Raising a lower bound with cutting planes, one fixed square at a time: two empty orbitals and three lone pairs of the molecule CC1CC1=N with its C4–N bond stretched to 2.25 Å

The molecule C₄H₇N (SMILES CC1CC1=N, with its heavy atoms numbered from the left), with its C4–N bond stretched from 1.24 to 2.25 Å. We keep 6 electrons in 5 localized RHF/6-31G* orbitals, and freeze the other 32. Filled in the mean field: 1 = sp(C4), 2 = sp(N), 3 = p(N). Empty: 4 = p(C4), 5 = p′(N).

Let a_p and b_p remove an up and a down electron from orbital p, and E_pq = a_p†a_q + b_p†b_q. Then H = Σ h_pq E_pq + ½ Σ (pq|rs) (E_pq E_rs − δ_qr E_ps) is defined by these rounded integrals, with h_pq = h_qp and (pq|rs) = (qp|rs) = (rs|pq). Any others are set to zero. That can drop small repulsion integrals, apart from their mean field, which we add to h. With that and the rounding, this H is only a model of the active space. Energies are in millihartree.
h11 = −2330, h22 = −3184, h33 = −2727, h44 = −1750, h55 = −2772, h12 = −102, h15 = −234, h25 = −100, h34 = 107
(11|11) = 613, (11|22) = 310, (11|33) = 298, (11|44) = 532, (11|55) = 362, (22|22) = 753, (22|33) = 621, (22|44) = 237, (22|55) = 635, (33|33) = 644, (33|44) = 233, (33|55) = 591, (44|44) = 605, (44|55) = 280, (55|55) = 678
(12|12) = 10, (13|13) = 5, (14|14) = 81, (15|15) = 64, (23|23) = 104, (24|24) = 2, (25|25) = 103, (34|34) = 11, (35|35) = 32, (45|45) = 9
(11|12) = 10, (11|15) = −93, (11|25) = 48, (11|34) = 24, (22|12) = 2, (22|15) = 96, (22|25) = −2, (22|34) = −51, (33|12) = 5, (33|15) = 87, (33|25) = 8, (33|34) = −55, (44|15) = −97, (44|25) = 32, (44|34) = 35, (55|12) = 8, (55|15) = 88, (55|25) = 20, (55|34) = −43
(12|15) = 3, (12|25) = 29, (13|14) = 12, (13|23) = 3, (13|35) = 9, (13|45) = −4, (14|23) = 8, (14|24) = −4, (14|45) = −25, (15|25) = −4, (15|34) = −21, (23|24) = −14, (23|35) = 7, (25|34) = 4, (35|45) = −4

E₀ is the lowest energy of this finite-basis H for 6 electrons with total spin 0. ⟨H⟩ is linear in the moments γ_pq = ⟨E_pq⟩ and Γ(pq|rs) = ⟨E_pq E_rs⟩ − δ_qr γ_ps, the spin-free one- and two-electron reduced density matrices (RDMs). As H is real, we can take the state to be real, with γ_pq = γ_qp and Γ(pq|rs) = Γ(rs|pq) = Γ(qp|sr). Minimizing ⟨H⟩ over all values of the moments that meet a chosen set of necessary conditions is a semidefinite program, and gives a lower bound (the variational 2-RDM method, or bootstrap).

Our operators are the excitations E_pq, the triplet excitations M_pq = √6 b_p†a_q, the singlet pairs S_pq = b_q a_p + b_p a_q, the triplet pairs T_pq = √6 a_q a_p, the hole pairs S† and T†, and c_p = √2 a_p and c†. The square roots only clear fractions. Averaging a state over all directions of its spin leaves γ and Γ unchanged, so we always do so, for trial states too. Then γ and Γ determine the averages of our operators' products, through ⟨a_p†a_q⟩ = γ_pq/2, ⟨a_p†b_r†b_s a_q⟩ = [2Γ(pq|rs) + Γ(ps|rq)]/6 and ⟨a_p†a_r†a_s a_q⟩ = [Γ(pq|rs) − Γ(ps|rq)]/6, and the same with a and b exchanged.

The N-representability conditions that we impose are:
- Sum rules, two for the number of electrons and one for the total spin: Σ γ_pp = 6, Σ_r Γ(pq|rr) = 5γ_pq and Σ_r Γ(pr|rq) = −γ_pq.
- The square O†O has ⟨O†O⟩ ≥ 0 for every real combination O of the operators in a chosen basis, so that their moment matrix ⟨A†B⟩ is positive semidefinite. It has a block for each type of operator, and the constant 1 counts as type E. Complete blocks give the P (S, T), Q (S†, T†) and G (E, M) conditions.

For a cubic operator O, the three-body terms cancel in the anticommutator {O†, O} = O†O + OO†, which we take as its square. So ⟨{O†, O}⟩ ≥ 0 is one more condition on the same moments (Erdahl). Cubic operators in the basis get blocks of their own, with entries ⟨{A†, B}⟩. The blocks Ec and Ma hold the products E_pq c_r (spin 1/2) and M_pq a_r (spin 3/2), and if complete they give the T2 condition. Sc and Ta hold S_pq c_r (spin 1/2) and T_pq a_r (spin 3/2), and give T1. Not all are independent, as S_pq c_r + S_qr c_p + S_rp c_q = 0.

This H is small enough to diagonalize, so we do that first. To make a trial state, we take the main kets of the exact lowest state, and optimize and round their amplitudes. This trial state, which we don't normalize, gives an upper bound. In its kets, pq creates the singlet pair a_p†b_q† + a_q†b_p†, and pp creates a_p†b_p†.
ψ = 500|11 22 33⟩ + 148|15 22 34⟩ + 134|11 22 34⟩ − 61|11 22 55⟩ + 59|14 22 35⟩ − 59|22 33 44⟩ − 47|11 33 55⟩ + 41|15 22 33⟩ − 30|22 33 55⟩ − 21|22 34 55⟩ − 18|11 22 44⟩ + 17|22 44 55⟩ − 14|11 25 34⟩ − 9|12 33 55⟩ − 8|12 33 44⟩ − 6|11 25 33⟩ − 6|15 22 44⟩ + 5|33 44 55⟩ + 4|11 23 45⟩ − 4|11 34 55⟩
Its energy is U ≈ −9842.076, and its correlation energy, counted from its first ket, is 48. The orbitals hold 1.78, 1.98, 1.69, 0.31 and 0.24 electrons. By the gap we mean U minus the lower bound, and by a gain or loss a rise or fall of the lower bound. We also use E₀ to judge our progress and decide when to stop.

We start with every linear and quadratic operator in the basis. The bound is then −9853.37.

Instead of enlarging the basis, we now add cutting planes: single conditions ⟨{O†, O}⟩ ≥ 0, in which O has up to 6 terms with fixed coefficients. The most violated cut on a few operators is the lowest eigenvector of their moment matrix at the minimizer. We also try 1 − θ times that matrix plus θ times the trial state's, which favours an O that nearly annihilates ψ. The eigenvectors are scaled and rounded to integers.

If the square averages to −v at the minimizer and to s in ψ, then moving the minimizer a fraction v/(v + s) of the way to ψ satisfies the cut. So its gain has the ceiling gap × v/(v + s). At each step we search the cubic operators for small sets that give a violated cut, and shortlist up to ten by cheap estimates that use ψ. We make their cuts for θ = 0, 0.5, 0.8 and 0.95, and discard any that the minimizer satisfies. We try the rest by solving again, and keep the best. Those that we show or work through are picked afterwards: the winner, and a random sample that favours cuts from the same set. Choices are made before rounding, and ties or very near ties are broken arbitrarily. Gains, losses and computed bounds follow from the rounded gaps, so a very small gain or loss shows as zero. Moments, matrix entries, weights and other diagnostics are each rounded from unrounded values, so they can disagree in the last digits, or show as zero when small. Numbers are computed in floating point unless they are called proved. Proved bounds are rounded outwards, and the windows between them come from the printed numbers, as do percentages. By the minimizer we mean the optimal moments, taken near their analytic centre if they aren't unique.

The dual solution is a certificate: it writes ⟨H⟩ as the bound plus nonnegative terms, such as weighted squares. A term's slack is its value in ψ, so the slacks add up to the gap and show where the bound, or ψ, falls short. In a tight certificate, an operator's square can therefore have a large weight only if the operator nearly annihilates ψ. A certificate's split into squares isn't unique, so squares that we quote in different places can come from different splits.

Step 1. The gap is 11.29. We try 22 cuts, and show 7.
Slack in each block or other part of the certificate, leaving out any that rounds to zero: E 6.2, M 1.7, S 1.0, S† 2.1, T† 0.3.
The minimizer has γ44 = 0.338 (0.306 in ψ) and Γ(11|55) = 0.20 (0.26 in ψ). For A = S44c1 and B = S55c1,
⟨{A†, A}⟩ = 8 − 4γ11 − 8γ44 + 4Γ(11|44) + 4Γ(44|44) = −0.04
⟨{A†, B}⟩ = 4Γ(45|45) = 0.15, ⟨{B†, B}⟩ = 8 − 4γ11 − 8γ55 + 4Γ(11|55) + 4Γ(55|55) = 0.02
In ψ, these entries are 0.07; 0.07, 0.21.
θ | O | ⟨{O†, O}⟩ | in ψ | ceiling | gain
0 | A − B | −0.32 | 0.14 | 7.9 | 1.79
0.5 | 2A − B | −0.74 | 0.21 | 8.8 | 1.62
0.5 | 4 M43a4 + 3 M11a3 + 2 M41a5 + M51a4 | −3.2 | 0.33 | 10.2 | 2.65
0.5 | 2 M31a4 + M11a5 | −0.46 | 0.13 | 8.8 | 1.35
0.8 | 12 M53a4 + 5 M43a5 − 4 M51a5 + M34a5 | −13 | 3.6 | 8.8 | 0.80
0 | 2 S14c5 − 2 S44c3 − S11c4 − S45c1 + S55c3 | −1.6 | 0.79 | 7.6 | 1.84
0.8 | 2 S44c1 − S11c5 − S55c1 | −1.2 | 0.19 | 9.7 | 1.81
We keep the square of 4 M43a4 + 3 M11a3 + 2 M41a5 + M51a4.

Step 2. The gap is 8.64. We try 22 cuts, and show 7.
The minimizer has γ44 = 0.323 (0.306 in ψ) and Γ(45|45) = 0.031 (0.016 in ψ; coefficient 9 in ⟨H⟩). For A = S44c1, B = S55c1 and C = S44c5,
⟨{A†, A}⟩ = 8 − 4γ11 − 8γ44 + 4Γ(11|44) + 4Γ(44|44) = −0.004
⟨{A†, B}⟩ = 4Γ(45|45) = 0.123, ⟨{B†, B}⟩ = 8 − 4γ11 − 8γ55 + 4Γ(11|55) + 4Γ(55|55) = 0.06
⟨{A†, C}⟩ = −4γ15 + 4Γ(15|44) = −0.50, ⟨{B†, C}⟩ = −4Γ(14|54) = 0.10, ⟨{C†, C}⟩ = 8 − 8γ44 − 4γ55 + 4Γ(44|44) + 4Γ(44|55) = 5.56
In ψ, these entries are 0.067; 0.065, 0.208; −0.42, 0.06, 5.46.
θ | O | ⟨{O†, O}⟩ | in ψ | ceiling | gain
0 | 7A − 5B + C | −10 | 2.9 | 6.7 | 0.88
0.5 | 9A − 5B + C | −14 | 2.1 | 7.5 | 0.95
0.8 | 10A − 4B + C | −15 | 1.4 | 7.9 | 0.76
0.95 | 11A − 4B + C | −17 | 1.5 | 7.9 | 0.71
0.5 | 3 M31a4 − 2 M43a5 + 2 M44a5 − 2 M53a4 − M34a5 | −3.4 | 0.34 | 7.9 | 1.78
0 | 5 S44c1 + 2 S34c5 + S44c5 | −4.1 | 0.63 | 7.5 | 1.83
0.8 | 14 S44c1 + 3 S34c5 + 2 S44c5 − 2 S55c1 | −32 | 1.9 | 8.2 | 1.42
We keep the square of 5 S44c1 + 2 S34c5 + S44c5. To see why S34c5 and S44c5 go together, note that (S34c5)†|11 22 34⟩ = −(S44c5)†|11 22 33⟩. These kets have amplitudes 134 and 500 in ψ, so they cancel in the adjoint of S34c5 + 0.27 S44c5. Its square averages to 0.56 in ψ, against 1.0 for S34c5 alone.

Step 3. The gap is 6.81. We try 17 cuts, and show 7.
Slack by part: E 2.7, M 1.6, S 0.8, S† 0.6, T† 0.3, cuts 0.8.
Terms with most slack, taking at most one from each block: the square of E44 + 0.92 E11 − 0.67 E15 − 1.65 + … with weight 192 has 2.1; the square of M14 − 0.77 M35 + 0.39 M31 + 0.34 M23 + … with weight 4.9 has 0.9; the square of S44c1 + 0.4 S34c5 + 0.2 S44c5 with weight 20 has 0.5.
The minimizer has Γ(44|55) = 0.27 (0.19 in ψ) and Γ(15|51) = 0.16 (0.10 in ψ; coefficient 64 in ⟨H⟩). For A = M51a4, B = M51a3 and C = M53a5,
⟨{A†, A}⟩ = 3γ55 + Γ(11|44) − 2Γ(11|55) − Γ(14|41) − Γ(15|51) − 2Γ(44|55) − Γ(45|54) = 0.36
⟨{A†, B}⟩ = Γ(11|34) − Γ(13|41) − 2Γ(34|55) − Γ(35|54) = 1.203, ⟨{B†, B}⟩ = 3γ55 + Γ(11|33) − 2Γ(11|55) − Γ(13|31) − Γ(15|51) − 2Γ(33|55) − Γ(35|53) = 4.16
⟨{A†, C}⟩ = Γ(13|45) − Γ(15|43) = 0.10, ⟨{B†, C}⟩ = Γ(13|35) − Γ(15|33) + 3Γ(15|55) = −0.87, ⟨{C†, C}⟩ = 3γ55 − Γ(33|55) − 2Γ(35|53) − 3Γ(55|55) = 0.87
In ψ, these entries are 0.3244; 1.0464, 4.373; 0.0267, −0.708, 0.75.
θ | O | ⟨{O†, O}⟩ | in ψ | ceiling | gain
0 | 3A − B − C | −1.3 | 0.19 | 5.9 | 0.60
0.8 | 10A − 3B − 3C | −13 | 1.4 | 6.1 | 0.55
0.95 | 7A − 2B − 2C | −5.7 | 0.68 | 6.1 | 0.50
0.95 | 12 M51a4 − 7 M11a3 − 4 M51a3 | −22 | 2.4 | 6.1 | 0.62
0.5 | 3 M51a4 + M31a5 − M51a3 − M53a5 | −1.6 | 0.30 | 5.7 | 0.94
0 | 8 S55c3 + 4 S15c4 + 4 S33c4 + 3 S55c4 + S22c3 | −19 | 5.3 | 5.3 | 0.93
0.5 | 9 S55c3 + 4 S15c4 + 3 S55c4 + S22c3 | −16 | 2.8 | 5.8 | 0.63
We keep the square of 3 M51a4 + M31a5 − M51a3 − M53a5. Note that M51a4|11 22 34⟩ = M51a3|11 22 33⟩. These kets have amplitudes 134 and 500 in ψ, so they cancel in M51a4 − 0.27 M51a3. Its square averages to 0.078 in ψ, against 0.32 for M51a4 alone.

Step 4. The gap is 5.87. We try 22 cuts, and show 6.
The minimizer has Γ(15|51) = 0.14 (0.10 in ψ; coefficient 64 in ⟨H⟩) and γ11 = 1.749 (1.779 in ψ). For A = M11a3, B = M53a5 and C = M51a4,
⟨{A†, A}⟩ = 3γ11 − 3Γ(11|11) − Γ(11|33) − 2Γ(13|31) = 0.360
⟨{A†, B}⟩ = Γ(11|55) + 2Γ(15|51) = 0.551, ⟨{B†, B}⟩ = 3γ55 − Γ(33|55) − 2Γ(35|53) − 3Γ(55|55) = 0.806
⟨{A†, C}⟩ = −Γ(13|45) − 2Γ(15|43) = 0.009, ⟨{B†, C}⟩ = Γ(13|45) − Γ(15|43) = 0.076, ⟨{C†, C}⟩ = 3γ55 + Γ(11|44) − 2Γ(11|55) − Γ(14|41) − Γ(15|51) − 2Γ(44|55) − Γ(45|54) = 0.39
In ψ, these entries are 0.2877; 0.456, 0.751; −0.020, 0.027, 0.324.
θ | O | ⟨{O†, O}⟩ | in ψ | ceiling | gain
0 | 7A − 5B + C | −1.0 | 0.73 | 3.4 | 0.11
0.5 | 8A − 5B + C | −1.1 | 0.44 | 4.2 | 0.12
0 | 7 M53a4 − 5 M31a4 + 5 M43a5 + 3 M33a5 + 2 M34a5 | −7.3 | 3.4 | 4.0 | 0.21
0.8 | 13 S44c1 − 7 S55c1 − 4 S13c4 − S33c1 | −10 | 4.9 | 3.9 | 0.17
0.95 | 11 S44c1 − 4 S55c1 + 3 S34c1 − S33c1 | −4.9 | 2.7 | 3.8 | 0.12
0.5 | 13 S44c1 − 6 S55c1 − 4 S45c3 + 2 S44c5 − S33c1 | −14 | 4.8 | 4.4 | 0.43
We keep the square of 13 S44c1 − 6 S55c1 − 4 S45c3 + 2 S44c5 − S33c1. Note that S45c3|15 22 34⟩ = −0.5 S33c1|11 22 33⟩ and S45c3|14 22 35⟩ = −0.5 S33c1|11 22 33⟩. In ψ, |15 22 34⟩, |14 22 35⟩ and |11 22 33⟩ have amplitudes 148, 59 and 500, so they cancel in S45c3 + 0.21 S33c1. Its square averages to 0.33 in ψ, against 0.57 for S45c3 alone.

Step 5. The gap is 5.44. We try 27 cuts, and show 8.
The minimizer has Γ(15|55) = −0.054 (−0.034 in ψ; coefficient 176 in ⟨H⟩) and Γ(44|55) = 0.213 (0.192 in ψ). For A = M51a4, B = M53a5, C = M54a5 and D = M51a3,
⟨{A†, A}⟩ = 3γ55 + Γ(11|44) − 2Γ(11|55) − Γ(14|41) − Γ(15|51) − 2Γ(44|55) − Γ(45|54) = 0.3303
⟨{A†, B}⟩ = Γ(13|45) − Γ(15|43) = 0.105, ⟨{B†, B}⟩ = 3γ55 − Γ(33|55) − 2Γ(35|53) − 3Γ(55|55) = 0.67
⟨{A†, C}⟩ = Γ(14|45) − Γ(15|44) + 3Γ(15|55) = −0.325, ⟨{B†, C}⟩ = −Γ(34|55) − 2Γ(35|54) = −0.02, ⟨{C†, C}⟩ = 3γ55 − Γ(44|55) − 2Γ(45|54) − 3Γ(55|55) = 0.36
⟨{A†, D}⟩ = Γ(11|34) − Γ(13|41) − 2Γ(34|55) − Γ(35|54) = 0.995, ⟨{B†, D}⟩ = Γ(13|35) − Γ(15|33) + 3Γ(15|55) = −0.741, ⟨{C†, D}⟩ = Γ(14|35) − Γ(15|34) = −0.685, ⟨{D†, D}⟩ = 3γ55 + Γ(11|33) − 2Γ(11|55) − Γ(13|31) − Γ(15|51) − 2Γ(33|55) − Γ(35|53) = 4.47
In ψ, these entries are 0.3244; 0.0267, 0.75; −0.2468, −0.0454, 0.292; 1.0464, −0.708, −0.721, 4.373.
θ | O | ⟨{O†, O}⟩ | in ψ | ceiling | gain
0 | 5A − 2B + 2C − D | −1.8 | 1.1 | 3.4 | 0.36
0.5 | 9A − 3B + 3C − 2D | −5.4 | 1.7 | 4.1 | 0.44
0.8 | 17A − 5B + 5C − 4D | −17 | 3.8 | 4.4 | 0.35
0.95 | 16A − 4D − 4B + 3C | −8.8 | 2.3 | 4.3 | 0.14
0.95 | 5 M11a3 − 3 M53a5 | −0.36 | 0.27 | 3.1 | 0.10
0.95 | 11 S14c5 + 5 S11c4 − S11c3 − S33c4 | −4.9 | 1.4 | 4.2 | 0.12
0 | 4 S14c5 + S15c4 | −0.29 | 0.23 | 3.0 | 0.15
0 | 10 S55c3 − 6 S35c1 + 5 S15c4 + 3 S55c4 + S22c3 | −10 | 5.5 | 3.5 | 0.20
We keep the square of 9 M51a4 − 3 M53a5 + 3 M54a5 − 2 M51a3.

Step 6. The gap is 5.00. We try 24 cuts, and show 6.
Terms with most slack: the square of E11 + 0.95 E44 − 0.72 E15 − 1.81 + … with weight 177 has 1.3; the square of S44c1 − 0.46 S55c1 − 0.31 S45c3 + 0.15 S44c5 + … with weight 16 has 0.5; the square of S14 − 0.83 S45 + 0.35 S35 − 0.13 S24 + … with weight 32 has 0.39.
The minimizer has Γ(11|11) = 1.623 (1.589 in ψ) and Γ(15|51) = 0.117 (0.097 in ψ; coefficient 64 in ⟨H⟩). For A = M11a3 and B = M53a5,
⟨{A†, A}⟩ = 3γ11 − 3Γ(11|11) − Γ(11|33) − 2Γ(13|31) = 0.2995
⟨{A†, B}⟩ = Γ(11|55) + 2Γ(15|51) = 0.4556, ⟨{B†, B}⟩ = 3γ55 − Γ(33|55) − 2Γ(35|53) − 3Γ(55|55) = 0.650
In ψ, these entries are 0.2877; 0.456, 0.751.
θ | O | ⟨{O†, O}⟩ | in ψ | ceiling | gain
0 | 3A − 2B | −0.17 | 0.12 | 2.93 | 0.13
0.8 | 5A − 3B | −0.33 | 0.27 | 2.75 | 0.08
0.95 | 9 M31a5 + 8 M51a4 + 5 M11a4 − 3 M11a3 − 2 M51a3 | −12 | 1.5 | 4.4 | 0.25
0.5 | 2 M43a4 + M11a3 − M22a3 | −0.16 | 0.081 | 3.3 | 0.22
0.8 | 3 M31a4 + 3 M44a5 − 2 M11a5 − 2 M43a5 − M34a5 − M53a4 | −2.1 | 0.25 | 4.5 | 0.36
0 | 10 S55c1 + 9 S14c3 − 7 S44c1 + 2 S33c1 + S22c1 | −21 | 6.7 | 3.8 | 0.29
We keep the square of 3 M31a4 + 3 M44a5 − 2 M11a5 − 2 M43a5 − M34a5 − M53a4. Note that (M44a5)†|11 22 34⟩ = (M34a5)†|11 22 33⟩. These kets have amplitudes 134 and 500 in ψ, so they cancel in the adjoint of M44a5 − 0.27 M34a5. Its square averages to 0.23 in ψ, against 0.56 for M44a5 alone.

Step 7. The gap is 4.64. We try 21 cuts, and show 5.
Slack by part: E 1.89, M 0.39, S 0.57, S† 0.50, T† 0.15, cuts 1.14.
The minimizer has Γ(15|51) = 0.122 (0.097 in ψ; coefficient 64 in ⟨H⟩). For A = M11a3 and B = M53a5,
⟨{A†, A}⟩ = 3γ11 − 3Γ(11|11) − Γ(11|33) − 2Γ(13|31) = 0.3113
⟨{A†, B}⟩ = Γ(11|55) + 2Γ(15|51) = 0.4756, ⟨{B†, B}⟩ = 3γ55 − Γ(33|55) − 2Γ(35|53) − 3Γ(55|55) = 0.7031
In ψ, these entries are 0.2877; 0.4560, 0.751.
θ | O | ⟨{O†, O}⟩ | in ψ | ceiling | gain
0 | 3A − 2B | −0.093 | 0.12 | 2.03 | 0.06
0.8 | 5A − 3B | −0.16 | 0.27 | 1.73 | 0.03
0 | 7 M11a3 + 5 M43a4 − 3 M53a5 − M11a4 | −1.7 | 0.84 | 3.1 | 0.12
0.95 | 2 M31a4 + M13a4 + M53a4 | −0.27 | 0.062 | 3.8 | 0.03
0.5 | 12 S44c1 − 12 S55c1 + 3 S34c1 − 2 S33c1 − S22c1 | −16 | 6.2 | 3.3 | 0.09
We keep the square of 7 M11a3 + 5 M43a4 − 3 M53a5 − M11a4.

Step 8. The gap is 4.52. We try 20 cuts, and show 6.
The minimizer has Γ(44|55) = 0.23 (0.19 in ψ) and Γ(34|43) = 0.221 (0.207 in ψ; coefficient 11 in ⟨H⟩). For A = M31a4, B = M13a4 and C = M53a4,
⟨{A†, A}⟩ = 3γ33 − 2Γ(11|33) + Γ(11|44) − Γ(13|31) − Γ(14|41) − 2Γ(33|44) − Γ(34|43) = 0.042
⟨{A†, B}⟩ = −3Γ(13|13) = −0.063, ⟨{B†, B}⟩ = 3γ11 − 2Γ(11|33) − 2Γ(11|44) − Γ(13|31) − Γ(14|41) + Γ(33|44) − Γ(34|43) = 0.064
⟨{A†, C}⟩ = −3Γ(13|53) = −0.067, ⟨{B†, C}⟩ = 3γ15 − Γ(13|35) − Γ(14|45) − 2Γ(15|33) − 2Γ(15|44) = −0.014, ⟨{C†, C}⟩ = 3γ55 + Γ(33|44) − 2Γ(33|55) − Γ(34|43) − Γ(35|53) − 2Γ(44|55) − Γ(45|54) = 0.06
In ψ, these entries are 0.0494; −0.047, 0.119; −0.0464, 0, 0.119.
θ | O | ⟨{O†, O}⟩ | in ψ | ceiling | gain
0 | 3A + 2B + 2C | −0.80 | 0.28 | 3.3 | 0.03
0.5 | 2A + B + C | −0.26 | 0.062 | 3.6 | 0.02
0.5 | 8 M31a5 + 7 M13a5 + 2 M14a5 − M32a5 | −3.2 | 1.6 | 3.0 | 0.06
0.5 | 7 M31a5 + 4 M51a4 + 4 M54a5 − M51a3 | −3.6 | 1.4 | 3.3 | 0.07
0.5 | 9 S11c4 − 8 S33c4 + 4 S45c1 − 3 S55c3 − 2 S11c3 − S55c4 | −6.7 | 2.7 | 3.2 | 0.12
0.5 | 6 S44c1 − 5 S55c1 + 4 S11c5 − 4 S33c5 − 2 S12c5 + S44c5 | −5.2 | 3.4 | 2.73 | 0.05
We keep the square of 9 S11c4 − 8 S33c4 + 4 S45c1 − 3 S55c3 − 2 S11c3 − S55c4. Note that (S33c4)†|11 22 55⟩ = (S55c4)†|11 22 33⟩. These kets have amplitudes −61 and 500 in ψ, so they cancel in the adjoint of S33c4 + 0.12 S55c4. Its square averages to 0.079 in ψ, against 0.16 for S33c4 alone.

Step 9. The gap is 4.40. We try 17 cuts, and show 8.
The minimizer has Γ(13|53) = 0.027 (0.015 in ψ; coefficient 18 in ⟨H⟩) and Γ(11|33) = 3.149 (3.134 in ψ). For A = M31a4, B = M53a4 and C = M11a5,
⟨{A†, A}⟩ = 3γ33 − 2Γ(11|33) + Γ(11|44) − Γ(13|31) − Γ(14|41) − 2Γ(33|44) − Γ(34|43) = 0.038
⟨{A†, B}⟩ = −3Γ(13|53) = −0.081, ⟨{B†, B}⟩ = 3γ55 + Γ(33|44) − 2Γ(33|55) − Γ(34|43) − Γ(35|53) − 2Γ(44|55) − Γ(45|54) = 0.103
⟨{A†, C}⟩ = −2Γ(13|45) − Γ(15|43) = −0.044, ⟨{B†, C}⟩ = 0, ⟨{C†, C}⟩ = 3γ11 − 3Γ(11|11) − Γ(11|55) − 2Γ(15|51) = 0.10
In ψ, these entries are 0.0494; −0.0464, 0.119; −0.0466, 0, 0.115.
θ | O | ⟨{O†, O}⟩ | in ψ | ceiling | gain
0 | 3A + 2B + C | −0.38 | 0.20 | 2.88 | 0.01
0.5 | 2A + C + B | −0.15 | 0.060 | 3.1 | 0.02
0.95 | 5A + 2C + 2B | −0.74 | 0.31 | 3.1 | 0.01
0 | 2 M31a4 + M13a4 + M53a4 | −0.22 | 0.062 | 3.4 | 0.03
0.8 | 8 M51a4 + 7 M31a5 + 5 M54a5 + 4 M43a4 − 2 M51a3 | −5.8 | 1.6 | 3.4 | 0.05
0 | 5 M31a5 + 4 M51a4 + 3 M54a5 − M51a3 | −1.5 | 1.1 | 2.54 | 0.03
0.5 | 11 S55c1 − 7 S44c1 + 5 S33c5 − 3 S11c5 + 3 S34c5 + S22c1 | −10 | 3.7 | 3.2 | 0.04
0 | 7 S44c1 + 4 S11c5 − 4 S55c1 − 2 S25c1 − S22c5 + S44c5 | −1.8 | 3.9 | 1.39 | 0.04
We keep the square of 8 M51a4 + 7 M31a5 + 5 M54a5 + 4 M43a4 − 2 M51a3.

Step 10. The gap is 4.35. We try 21 cuts, and show 7.
The minimizer has Γ(11|25) = −0.091 (−0.073 in ψ; coefficient 96 in ⟨H⟩) and Γ(12|51) = 0.059 (0.033 in ψ; coefficient 6 in ⟨H⟩). For A = M21a2, B = M21a5, C = M32a4 and D = M51a2,
⟨{A†, A}⟩ = 3γ22 − Γ(11|22) − 2Γ(12|21) − 3Γ(22|22) = 0.0237
⟨{A†, B}⟩ = Γ(11|25) − Γ(12|51) − 3Γ(22|25) = −0.0193, ⟨{B†, B}⟩ = 3γ22 − 2Γ(11|22) + Γ(11|55) − Γ(12|21) − Γ(15|51) − 2Γ(22|55) − Γ(25|52) = 0.104
⟨{A†, C}⟩ = Γ(12|34) + 2Γ(14|32) = 0.0051, ⟨{B†, C}⟩ = 0, ⟨{C†, C}⟩ = 3γ33 − 2Γ(22|33) + Γ(22|44) − Γ(23|32) − Γ(24|42) − 2Γ(33|44) − Γ(34|43) = 0.094
⟨{A†, D}⟩ = 3γ25 − 2Γ(11|25) − Γ(12|51) − 3Γ(22|25) = 0.1316, ⟨{B†, D}⟩ = −3Γ(25|25) = 0.478, ⟨{C†, D}⟩ = 2Γ(14|35) + Γ(15|34) = 0.490, ⟨{D†, D}⟩ = 3γ55 + Γ(11|22) − 2Γ(11|55) − Γ(12|21) − Γ(15|51) − 2Γ(22|55) − Γ(25|52) = 4.72
In ψ, these entries are 0.0093; 0.0067, 0.150; 0.0061, 0, 0.1055; 0.1184, 0.404, 0.496, 4.71.
θ | O | ⟨{O†, O}⟩ | in ψ | ceiling | gain
0 | 4A + 4B + 4C − D | −1.0 | 1.2 | 1.98 | 0.08
0.5 | 7A + 5C + 4B − D | −1.4 | 1.2 | 2.34 | 0.06
0.8 | 10A + 4C + 3B − D | −0.64 | 0.81 | 1.92 | 0.01
0 | 11 M31a4 + 5 M13a4 − M34a5 | −2.3 | 0.54 | 3.5 | 0.02
0.8 | 6 M31a4 + 2 M44a5 − M34a5 | −0.58 | 0.20 | 3.2 | 0.02
0.8 | 13 S11c4 − 9 S33c4 − 4 S12c4 − 3 S11c3 + 2 S45c1 + S12c3 | −5.4 | 1.0 | 3.7 | 0.05
0.8 | 25 S44c1 − 12 S55c1 + 2 S44c5 − S22c1 | −8.4 | 4.1 | 2.92 | 0.01
We keep the square of 4 M21a2 + 4 M21a5 + 4 M32a4 − M51a2.

Step 11. The gap is 4.27. We try 24 cuts, and show 8.
The minimizer has Γ(24|42) = −0.293 (−0.305 in ψ; coefficient 2 in ⟨H⟩) and Γ(12|22) = 0.032 (0.028 in ψ; coefficient 4 in ⟨H⟩). For A = M22a4, B = M12a4 and C = M21a4,
⟨{A†, A}⟩ = 3γ22 − 3Γ(22|22) − Γ(22|44) − 2Γ(24|42) = 0.0055
⟨{A†, B}⟩ = 3γ12 − 3Γ(12|22) − 2Γ(12|44) − Γ(14|42) = −0.049, ⟨{B†, B}⟩ = 3γ11 − 2Γ(11|22) − 2Γ(11|44) − Γ(12|21) − Γ(14|41) + Γ(22|44) − Γ(24|42) = 0.45
⟨{A†, C}⟩ = −3Γ(12|22) + Γ(12|44) − Γ(14|42) = −0.051, ⟨{B†, C}⟩ = −3Γ(12|12) = −0.04, ⟨{C†, C}⟩ = 3γ22 − 2Γ(11|22) + Γ(11|44) − Γ(12|21) − Γ(14|41) − 2Γ(22|44) − Γ(24|42) = 0.40
In ψ, these entries are 0.0135; −0.044, 0.467; −0.0517, −0.026, 0.41.
θ | O | ⟨{O†, O}⟩ | in ψ | ceiling | gain
0 | 7A + B + C | −0.36 | 0.15 | 3.0 | 0.04
0.5 | 8A + B + C | −0.48 | 0.16 | 3.2 | 0.04
0.8 | 17A + 2B + 2C | −2.1 | 0.69 | 3.2 | 0.04
0.95 | 20A + 3C + 2B | −2.9 | 0.92 | 3.2 | 0.04
0.8 | 22 M22a4 + 7 M22a3 − 4 M21a3 + 4 M21a4 + 3 M12a4 − M24a5 | −9.0 | 1.2 | 3.8 | 0.13
0.95 | 40 M22a4 + 6 M21a4 + 4 M12a4 − 4 M21a3 − M24a5 | −18 | 3.3 | 3.6 | 0.07
0.5 | 7 M22a4 + 2 M22a3 + M12a4 + M21a4 | −0.57 | 0.17 | 3.3 | 0.07
0.8 | 9 M31a4 + 7 M31a3 − 7 M51a5 + 4 M13a4 + 2 M41a3 | −4.9 | 1.6 | 3.2 | 0.01
We keep the square of 22 M22a4 + 7 M22a3 − 4 M21a3 + 4 M21a4 + 3 M12a4 − M24a5.

Steps 12 to 21, showing only what we keep:
step | gap | θ | O | ⟨{O†, O}⟩ | in ψ | ceiling | gain
12 | 4.14 | 0.5 | 30 S44c1 − 8 S33c5 + 8 S34c5 + 6 S11c5 + 5 S44c5 + S11c2 | −18 | 11 | 2.57 | 0.05
13 | 4.09 | 0 | 11 S55c1 − 10 S44c1 + 2 S25c1 + S22c1 + S33c1 − S44c5 | −6.5 | 4.2 | 2.48 | 0.09
14 | 4.00 | 0.5 | 15 M43a4 + 10 M11a3 + M51a3 | −3.3 | 0.81 | 3.2 | 0.09
15 | 3.91 | 0 | 11 S55c3 − 9 S45c1 − 5 S35c1 − 4 S11c4 + 3 S55c4 + S22c3 | −6.0 | 4.8 | 2.17 | 0.07
16 | 3.84 | 0.5 | 21 M31a4 − 6 M33a5 + 4 M51a5 − 3 M34a5 + M41a3 | −5.8 | 0.89 | 3.3 | 0.07
17 | 3.77 | 0 | 12 M11a5 + 8 M31a4 + 5 M13a4 − 4 M44a5 − 4 M51a5 + M41a3 | −4.2 | 4.3 | 1.86 | 0.07
18 | 3.70 | 0.5 | 23 M51a4 − 7 M53a5 − 6 M51a3 + 3 M11a4 − 3 M52a4 − 2 M12a4 | −10 | 4.1 | 2.62 | 0.11
19 | 3.59 | 0.95 | 32 M31a4 + 8 M31a3 − 7 M33a5 − 6 M53a4 − 4 M34a5 + 3 M41a3 | −11 | 1.8 | 3.1 | 0.03
20 | 3.56 | 0.5 | 12 M51a4 + 5 M54a5 − 4 M11a3 + 4 M31a5 − 3 M51a3 + 2 M41a5 | −2.5 | 2.1 | 1.93 | 0.05
21 | 3.51 | 0 | 9 M21a2 + 4 M21a5 + 3 M32a4 − M51a2 | −1.0 | 1.3 | 1.53 | 0.09

With 21 cuts, the bound is −9845.50 and the gap is 3.42. We stop here to keep the program small. These are the cuts' weights in the final certificate, and what each is now worth:
step | gain when added | weight now | loss if removed now
1 | 2.65 | 0 | 0.00
2 | 1.83 | 0 | 0.00
3 | 0.94 | 0 | 0.00
4 | 0.43 | 0 | 0.00
5 | 0.44 | 0 | 0.00
6 | 0.36 | 0.13 | 0.04
7 | 0.12 | 0 | 0.00
8 | 0.12 | 0.0060 | 0.01
9 | 0.05 | 0 | 0.00
10 | 0.08 | 0 | 0.00
11 | 0.13 | 0.049 | 0.29
12 | 0.05 | 0 | 0.00
13 | 0.09 | 0.070 | 0.41
14 | 0.09 | 0.061 | 0.23
15 | 0.07 | 0.002 | 0.00
16 | 0.07 | 0.022 | 0.10
17 | 0.07 | 0.060 | 0.22
18 | 0.11 | 0.022 | 0.13
19 | 0.03 | 0.0034 | 0.02
20 | 0.05 | 0.041 | 0.08
21 | 0.09 | 0.12 | 0.09
Putting the cuts' terms into the basis instead (50 more operators), so that the solver can choose the coefficients, leaves a gap of 2.862.

For comparison, we can always take the most violated cut that we find, with θ = 0. To offset the factors √6, we divide the violations in blocks Ma and Ta by 1.5 before comparing them. That gives these cuts and gaps: 6 S44c1 − 5 S55c1 + 2 S34c1 − S33c1 → 9.40; 6 S11c4 + 4 S14c5 − 4 S33c4 − 3 S13c5 − 2 S11c3 → 7.86; 7 S44c1 − 3 S45c3 + S44c5 → 6.36; 10 S55c3 − 6 S35c1 + 4 S15c4 + 3 S55c4 + S22c3 → 6.01; 8 S14c5 − 4 S44c3 − 4 S45c1 − S11c3 → 5.65; 12 S55c1 − 7 S44c1 − 6 S33c5 + 5 S11c5 + 2 S33c1 + S22c1 → 5.55; 8 S11c4 − 7 S33c4 − 3 S12c4 − 2 S11c3 + S12c3 → 5.43; 6 S14c5 − 2 S45c1 + S14c2 + S55c3 → 5.20; 11 S55c1 + 9 S14c3 − 9 S44c1 + 2 S33c1 + S22c1 → 5.03; 7 S11c5 − 4 S33c5 − 3 S55c1 + S15c2 + S44c5 → 4.96. After as many cuts, the search above had 4.27.

Completing every cubic block would leave a gap of 0.428.

The sum-of-squares certificate for the conditions that we chose, rounded to rational numbers and verified in exact arithmetic, proves E₀ ≥ −9845.50.

With the trial state, we have proved −9845.50 ≤ E₀ ≤ −9842.07, a window of 3.43, or 7.1% of ψ's correlation energy. Our earlier diagonalization gave E₀ ≈ −9842.22, so the lower bound is off by 3.28 and the upper by 0.15.